Lower bounds from smaller clusters, for charges (+3, +1, −1, −3) of masses (3, 1.5, 1, 1) in a plane

Four point charges move in a continuous plane, with H = Σ pᵢ²/2mᵢ + Σᵢ<ⱼ qᵢqⱼ/rᵢⱼ and ħ = 1. Particles 1 to 4 have charges +3, +1, −1, −3 and masses 3, 1.5, 1, 1. E is the bottom of the spectrum, at zero total momentum. Labels such as 13 name groups of particles. Bound E by splitting H.

Bounds are rounded outwards (lower ones down, upper ones up). Gaps, and percentages of them, come from the printed numbers.

If H is split into pieces, E is at least the sum of their ground energies. An attraction −g/r with kinetic energy νk²/2, where the momentum k is conjugate to the separation, has the ground energy −2g²/ν. An isolated pair has ν = 1/mᵢ + 1/mⱼ:
attracting pairs | g | ν | energy alone
13 | 3 | 4/3 | −13.5
14 | 9 | 4/3 | −121.5
23 | 1 | 5/3 | −1.2
24 | 3 | 5/3 | −10.8

Drop the repulsions (12, 34) and divide each particle's kinetic energy equally among its attractions. Rounded down, the pairs get ν₁₃ = ν₁₄ = 2/3; ν₂₃ = ν₂₄ = 5/6, so E ≥ −2[9/(2/3) + 81/(2/3) + 1/(5/6) + 9/(5/6)] = −294.00. Better, particle 1 gives all to 14; 2 gives all to 24; 3 gives 0.75 to 13 and 0.25 to 23; 4 gives all to 14. Then ν₁₃ = 0.75; ν₁₄ = 4/3; ν₂₃ = 0.25; ν₂₄ = 2/3, and E ≥ −2[9/0.75 + 81/(4/3) + 1/0.25 + 9/(2/3)] = −180.50.

At zero total momentum p₁ can be eliminated, and any combination Σcₙpₙ with cⱼ − cᵢ = 1 (and c₁ = 0) is conjugate to the separation of i and j. A semidefinite program picks
k₁₃ = 0.176p₂ + p₃ + 0.039p₄, ν₁₃ = 1.084
k₁₄ = 0.332p₂ + 0.24p₃ + p₄, ν₁₄ = 1.313
k₂₃ = −0.42p₂ + 0.58p₃ − 0.011p₄, ν₂₃ = 0.431
k₂₄ = −0.869p₂ − 0.166p₃ + 0.131p₄, ν₂₄ = 0.987
To three decimals, Σνk² is p₂² + 1.332p₃² + 1.332p₄² + 0.666p₂·p₃ + 0.666p₂·p₄ + 0.666p₃·p₄, and twice the kinetic energy is p₂² + 1.333p₃² + 1.333p₄² + 0.667p₂·p₃ + 0.667p₂·p₄ + 0.667p₃·p₄. Unrounded, the latter minus the former is positive semidefinite. So E ≥ −2[9/1.084 + 81/1.313 + 1/0.431 + 9/0.987] ≥ −162.87.

A triple can also keep part of a repulsion. Each takes a positive part of the kinetic form, which fixes its three ν (rounded here, with their shares of the isolated values; the rest of each is spent in triples that lack that pair). Its energy is at least inf (hφ)/φ for its Hamiltonian h and any φ > 0 (Barta). Here log φ is a polynomial of 255 terms in compactified distances, and Bernstein expansions verify the infimum. With optimized shares:
134: potential −2.97/r₁₃ − 4.59/r₁₄ + 2.97/r₃₄, with ν₁₃ = 0.7214 (54%), ν₁₄ = 0.6796 (51%), ν₃₄ = 0.7504 (38%). Its pair 14 alone would have −62.00, and the triple is above −62.347.
234: potential −0.49/r₂₃ − 0.03/r₂₄ + 0.03/r₃₄, with ν₂₃ = 0.7455 (45%), ν₂₄ = 0.1996 (12%), ν₃₄ = 0.1736 (8.7%). Its pair 23 alone would have −0.644, and the triple is above −0.653.
123: potential −0.03/r₁₃ − 0.51/r₂₃, with ν₁₃ = 0.3178 (24%), ν₂₃ = 0.7844 (47%), ν₁₂ = 0.1365 (14%). Its pair 23 alone would have −0.663, and the triple is above −0.709.
124: potential −4.41/r₁₄ − 2.97/r₂₄ + 3/r₁₂, with ν₁₄ = 0.6537 (49%), ν₂₄ = 0.9480 (57%), ν₁₂ = 0.3083 (31%). Its pair 14 alone would have −59.50, and the triple is above −59.808.
So E ≥ −62.347 − 0.653 − 0.709 − 59.808 ≥ −123.52.

From above, 200 correlated Gaussians give E ≤ −122.70, in ball arithmetic. Relative to that energy:
pieces | E ≥ | gap | seconds
pairs, equal shares | −294.00 | 140% | –
pairs, tuned shares | −180.50 | 47% | –
pairs, mixed momenta | −162.87 | 33% | 0.06
triples | −123.52 | 0.67% | 170
Thus −123.52 ≤ E ≤ −122.70, from the row for triples. Triples close 98% of the gap that pairs leave.

The rest is uncertified. The triples' own trial energies add up to −122.85, so up to about 82% of their gap comes from bounding them, and the rest from the splitting. With the repulsions dropped, the best triples would give about −160. In the Gaussian state the repulsion is 0.888 (12) and 0.888 (34), or 4.4% of the pairs' gap of 40.17. Each triple's mean in that state exceeds its bound. The last column is the loss, relative to |E|, of the best splitting without that triple and its copies.
triple | mean | excess, over all copies | loss without it
134 | −61.933 | 0.414 | 11%
234 | −0.638 | 0.015 | under 0.5%
123 | −0.666 | 0.043 | under 0.5%
124 | −59.464 | 0.344 | 14%

The relaxations' optimal ⟨1/r⟩, beside the Gaussian state's:
pairs | coupling | pairs' optimum | triples' optimum | Gaussians
12 | +3 | dropped | 1.3 | 0.296
13 | −3 | 11.1 | 1.4 | 0.300
14 | −9 | 27.4 | 27 | 27.0
23 | −1 | 9.28 | 2.6 | 2.40
24 | −3 | 12.2 | 1.5 | 0.300
34 | +3 | dropped | 1.2 | 0.296